Exactly solvable pieces for the spin-1/2 Heisenberg model on the deltoidal trihexagonal lattice with the diagonals of its squares, J = (1, 1, 1, 1)

Spins 1/2 sit on the infinite deltoidal trihexagonal lattice with the diagonals of its squares. Its 2D cell has six sites (A, B1 to B3, C1, C2), and B1(−1,1) is B1 shifted by (−1,1) cells. Each cell's 24 bonds form four symmetry classes:
class 1, J₁ = 1: A–B1, A–B1(−1,1), A–B2, A–B2(−1,0), A–B3, A–B3(0,1) (making a connected net)
class 2, J₂ = 1: B1–C1, B1–C2, B2–C1, B2–C2(0,1), B3–C1(−1,0), B3–C2 (making a connected net)
class 3, J₃ = 1: B1–B2, B1–B2(0,−1), B1–B3, B1–B3(1,0), B2–B3(1,0), B2–B3(0,1) (diagonals, making a connected net)
class 4, J₄ = 1: A–C1, A–C1(−1,0), A–C1(−1,1), A–C2, A–C2(0,1), A–C2(−1,1) (diagonals, making a connected net)
H = Σ J Sᵢ·Sⱼ counts each bond once, with ħ = 1. Bound the ground-state energy per site, e.

Decimal bounds are rounded outwards (lower ones down, upper ones up). Gaps and percentages come from the printed numbers.

Let cₖ be the mean of ⟨S·S⟩ over class k. The classes have 1, 1, 1 and 1 bonds per site, so e = c₁ + c₂ + c₃ + c₄. An operator inequality on a small piece, averaged over its symmetry copies, constrains c₁, c₂, c₃ and c₄ in any state. Minimizing e under such constraints gives a lower bound. A piece's sites are numbered as listed, and a sum of spins shares its letter with its quantum number.

Single bonds allow −3/4 ≤ c₁, c₂, c₃, c₄ ≤ 1/4, so e ≥ −3, with the optimum c = (−3/4, −3/4, −3/4, −3/4).

Stars.
(a) On the six-arm star {C1, A, B1, B2, A(1,0), B3(1,0), A(1,−1)}, K = S₂+…+S₇ and T = S₁+K give S₁·K = (1/2)T(T+1) − (1/2)K(K+1) − 3/8, with minimum −2 at (K, T) = (3, 5/2) (next −3/2 at (2, 3/2), then −1 at (1, 1/2)). Its bonds 1–3, 1–4, 1–6 (class 2) and 1–2, 1–5, 1–7 (class 4) give 3c₂ + 3c₄ ≥ −2, which the last optimum's −9/2 violates.
(b) On the eight-arm star {B1, A, B2, B3, C1, C2, B2(0,−1), B3(1,0), A(1,−1)}, K = S₂+…+S₉ and T = S₁+K give S₁·K = (1/2)T(T+1) − (1/2)K(K+1) − 3/8, with minimum −5/2 at (K, T) = (4, 7/2) (next −2 at (3, 5/2), then −3/2 at (2, 3/2)). Its bonds 1–2, 1–9 (class 1), 1–5, 1–6 (class 2) and 1–3, 1–4, 1–7, 1–8 (class 3) give 2c₁ + 2c₂ + 4c₃ ≥ −5/2, which the last optimum's −6 violates.
(c) On the twelve-arm star {A, B1, B2, B3, C1, C2, B2(−1,0), B3(0,1), C1(−1,0), C2(0,1), B1(−1,1), C1(−1,1), C2(−1,1)}, K = S₂+…+S₁₃ and T = S₁+K give S₁·K = (1/2)T(T+1) − (1/2)K(K+1) − 3/8, with minimum −7/2 at (K, T) = (6, 11/2) (next −3 at (5, 9/2), then −5/2 at (4, 7/2)). Its six class-1 and six class-4 bonds give 6c₁ + 6c₄ ≥ −7/2, which the last optimum's −9 violates.
By (a), (b) and (c), e = (1/6)(3c₂ + 3c₄) + (1/4)(2c₁ + 2c₂ + 4c₃) + (1/12)(6c₁ + 6c₄) ≥ −1/3 − 5/8 − 7/24 = −5/4, now at c = (−1/4, −1/3, −1/3, −1/3).

Simplices.
(d) On the triangle {A, B2, C1}, T = S₁+S₂+S₃ gives S₁·S₂ + S₁·S₃ + S₂·S₃ = (1/2)T(T+1) − 9/8, with minimum −3/4 at T = 1/2 (next 3/4 at 3/2). Its bonds 1–2 (class 1), 2–3 (class 2) and 1–3 (class 4) give c₁ + c₂ + c₄ ≥ −3/4, which the last optimum's −11/12 violates.
(e) The triangle {B1, B2, B3(1,0)} has the levels of (d). Its three bonds of class 3 give 3c₃ ≥ −3/4, which the last optimum's −1 violates.
By (d) and (e), e = (c₁ + c₂ + c₄) + (1/3)(3c₃) ≥ −3/4 − 1/4 = −1, now at c = (−1/4, −1/6, −1/4, −1/3).

Complete multipartite pieces.
(f) On the triangular bipyramid {B1, B2, C1, A, B3(1,0)}, K = S₄+S₅ and T = S₁+S₂+S₃+K give S₁·S₂ + S₁·S₃ + S₁·K + S₂·S₃ + S₂·K + S₃·K = (1/2)T(T+1) − (1/2)K(K+1) − 9/8, with minimum −7/4 at (K, T) = (1, 1/2) (next −3/4 at (0, 1/2), then −1/4 at (1, 3/2)). Its bonds 1–4, 2–4 (class 1), 1–3, 2–3, 3–5 (class 2), 1–2, 1–5, 2–5 (class 3) and 3–4 (class 4) give 2c₁ + 3c₂ + 3c₃ + c₄ ≥ −7/4, which the last optimum's −25/12 violates.
The new optimum also rests on a piece of an earlier kind.
(g) The six-arm star {A, C1, C2, C1(−1,0), C2(0,1), C1(−1,1), C2(−1,1)} has the levels of (a). Its six bonds of class 4 give 6c₄ ≥ −2, which the last optimum's −2 just meets.
By (g), (c) and (f), e = (1/18)(6c₄) + (1/18)(6c₁ + 6c₄) + (1/3)(2c₁ + 3c₂ + 3c₃ + c₄) ≥ −1/9 − 7/36 − 7/12 = −8/9, now at c = (−1/4, −1/12, −2/9, −1/3).

Pieces with weighted inner bonds.
(h) On the 6-site piece {A, B1, B2, B3, C1, C2}, K = S₁+S₂, L = S₃+S₄+S₅+S₆ and T = K+L give K·L + 3S₁·S₂ = (1/2)T(T+1) − (1/2)L(L+1) + K(K+1) − 9/4, with minimum −9/4 at (K, L, T) = (0, 0, 0), (0, 1, 1), (0, 2, 2) and (1, 2, 1) (next −5/4 at (1, 1, 0)). Its bonds 1–2, 1–3, 1–4 (class 1), 2–5, 2–6 (class 2), 2–3, 2–4 (class 3) and 1–5, 1–6 (class 4), counted with their weights, give 5c₁ + 2c₂ + 2c₃ + 2c₄ ≥ −9/4, which the last optimum's −91/36 violates.
By (g), (f) and (h), e = (1/11)(6c₄) + (3/11)(2c₁ + 3c₂ + 3c₃ + c₄) + (1/11)(5c₁ + 2c₂ + 2c₃ + 2c₄) ≥ −2/11 − 21/44 − 9/44 = −19/22, now at c = (−23/132, −4/33, −31/132, −1/3).

Trial states give upper bounds.
Point the spins in a plane, with A at 0°, B1 at 0°, B2 at 120°, B3 at 240°, C1 at 180°, C2 at 180° in every cell. Then c₁ = (1/12)cos 0° + (1/6)cos 120°, c₂ = (1/6)cos 60° + (1/12)cos 180°, c₃ = (1/4)cos 120° and c₄ = (1/4)cos 180°, so e ≤ −3/8 = −0.375.
Put B3, C1 and C2 down and A, B1 and B2 up in every cell. Then 2 of 6, 4 of 6, 4 of 6 and 6 of 6 bonds are antiparallel, so c = (1/12, −1/12, −1/12, −1/4) and e ≤ −1/3 < −0.3333.
On each antiparallel bond of class 2, 3 or 4, with i up and j down, now apply exp(−2iθ SˣᵢSʸⱼ), and write s = sin θ, u = cos θ. These gates commute, and a partner of spin S shortens a site's mean spin by u^(2S). Summing 2S over a site's partners gives m = 6 (A), 4 (B1, B2, B3) and 5 (C1, C2). With g = uᵐ⁻¹, a gated bond's ⟨S·S⟩ is multiplied by gᵢgⱼ + s(gᵢ + gⱼ), and any other's by u^(2S) for each partner that its ends don't share:
  c₁ = (1/6)u⁶ − (1/12)u¹⁰
  c₂ = (1/12)u⁵ − (1/6)u⁷ − (1/6)su³ − (1/6)su⁴
  c₃ = (1/12)u⁴ − (1/6)u⁶ − (1/3)su³
  c₄ = −(1/4)u⁹ − (1/4)su⁴ − (1/4)su⁵
At s = 0.27, c ≈ (0.07573, −0.13776, −0.14152, −0.29171) and e ≤ −0.4952.
Or isolate the braced square {A, B1, B2, C2} and the bond {B3, C1(−1,0)}, repeated in every cell. Rotation-averaged ground states make all other bonds vanish. On {A, B1, B2, C2}, K = S₃+S₄ and T = S₁+S₂+K give S₁·S₂ + S₁·K + S₂·K = (1/2)T(T+1) − (1/2)K(K+1) − 3/4, with minimum −7/4 at (K, T) = (1, 0). So e ≤ (−7/4 − 3/4)/6 = −5/12 < −0.4166.

Each row keeps the pieces above it, except in the last column. Gaps run from the exact fractions above to the −0.4952 of the gated state, relative to its magnitude.
pieces added | inequalities kept for these pieces (the strongest for each left side) | e ≥ | gap | e ≥ from these and single bonds
single bonds | 8 | −3.0000 | 506% | −3.0000
stars | 29 | −1.2500 | 152% | −1.2500
simplices | 6 | −1.0000 | 102% | −1.0000
complete multipartite pieces | 18 | −0.8889 | 80% | −1.0000
pieces with weighted inner bonds | 300 | −0.8637 | 74% | −0.8750
The last column also rests on:
  2c₁ + 2c₂ + 4c₄ ≥ −2, from equal weights on the square pyramid {B1, A, A(1,−1), C1, C2}
  6c₃ ≥ −3/2, from weights 1 (1–2, 1–3, 1–4, 1–5, 2–3, 4–5) on the bow tie {B1, B2, B3(1,0), B3, B2(0,−1)}
  3c₁ + 6c₂ + 6c₄ ≥ −13/4, from weights 2 (1–2, 1–3, 1–4, 1–5, 1–6, 1–7) and 1 (2–3, 4–5, 6–7) on the three-triangle windmill {C1, A, B2, B1, A(1,−1), A(1,0), B3(1,0)}
  for complete multipartite pieces, e = (1/3)(−c₂) + (1/6)(2c₁ + 2c₂ + 4c₄) + (1/3)(2c₁ + 3c₂ + 3c₃ + c₄) ≥ −1/12 − 1/3 − 7/12 = −1
  for pieces with weighted inner bonds, e = (1/8)(6c₃) + (1/8)(5c₁ + 2c₂ + 2c₃ + 2c₄) + (1/8)(3c₁ + 6c₂ + 6c₄) ≥ −3/16 − 9/32 − 13/32 = −7/8
Of the inequalities kept in all rows together, 342 aren't printed above, as no bound in the table needs them.

So −0.8637 ≤ e ≤ −0.4952. The gated state leaves slack 0.2497 in (g), 0.7719 in (f) and 1.4867 in (h). Multiplied by 1/11, 3/11 and 1/11, that is 6%, 57% and 37% of the gap of 0.3685. With e ≤ −0.4952, single bonds and the lettered inequalities force c₁ ≥ −0.420; c₃ ≥ −0.250; c₄ ≥ −0.334.

Varying J₄ alone also uses:
  9c₂ + 3c₃ ≥ −3, from weights 3 (1–2, 1–3, 1–4) and 1 (2–3, 2–4, 3–4) on the tetrahedron {C1, B1, B2, B3(1,0)}
  2c₁ + 5c₂ + 2c₃ + 2c₄ ≥ −9/4, from weights 3 (1–2) and 1 (1–3, 1–4, 1–5, 1–6, 2–3, 2–4, 2–5, 2–6) on the 6-site piece {B1, C1, A, B2, B3(1,0), A(1,−1)}
  12c₁ + 3c₃ ≥ −13/4, from weights 2 (1–2, 1–3, 1–4, 1–5, 1–6, 1–7) and 1 (2–3, 4–5, 6–7) on the three-triangle windmill {A, B1, B3, B2, B3(0,1), B2(−1,0), B1(−1,1)}
  10c₂ + 14c₃ ≥ −9/2, from weights 3 (1–2, 1–3, 1–4, 1–5, 1–6, 1–7) and 1 (2–3, 2–4, 3–4, 5–6, 5–7, 6–7) on the 7-site piece {B1, B2, C1, B3(1,0), B3, C2, B2(0,−1)}
The bound is then a broken line:
J₄ | optimal c | e ≥
0 to 13/55 | (−187/768, −19/64, −7/64, −23/768) | −499/768 − (23/768)J₄
13/55 to 11/32 | (−121/504, −5/18, −31/252, −17/252) | −323/504 − (17/252)J₄
11/32 to 5/11 | (−37/156, −37/156, −7/52, −25/156) | −95/156 − (25/156)J₄
5/11 to 2 | (−23/132, −4/33, −31/132, −1/3) | −35/66 − (1/3)J₄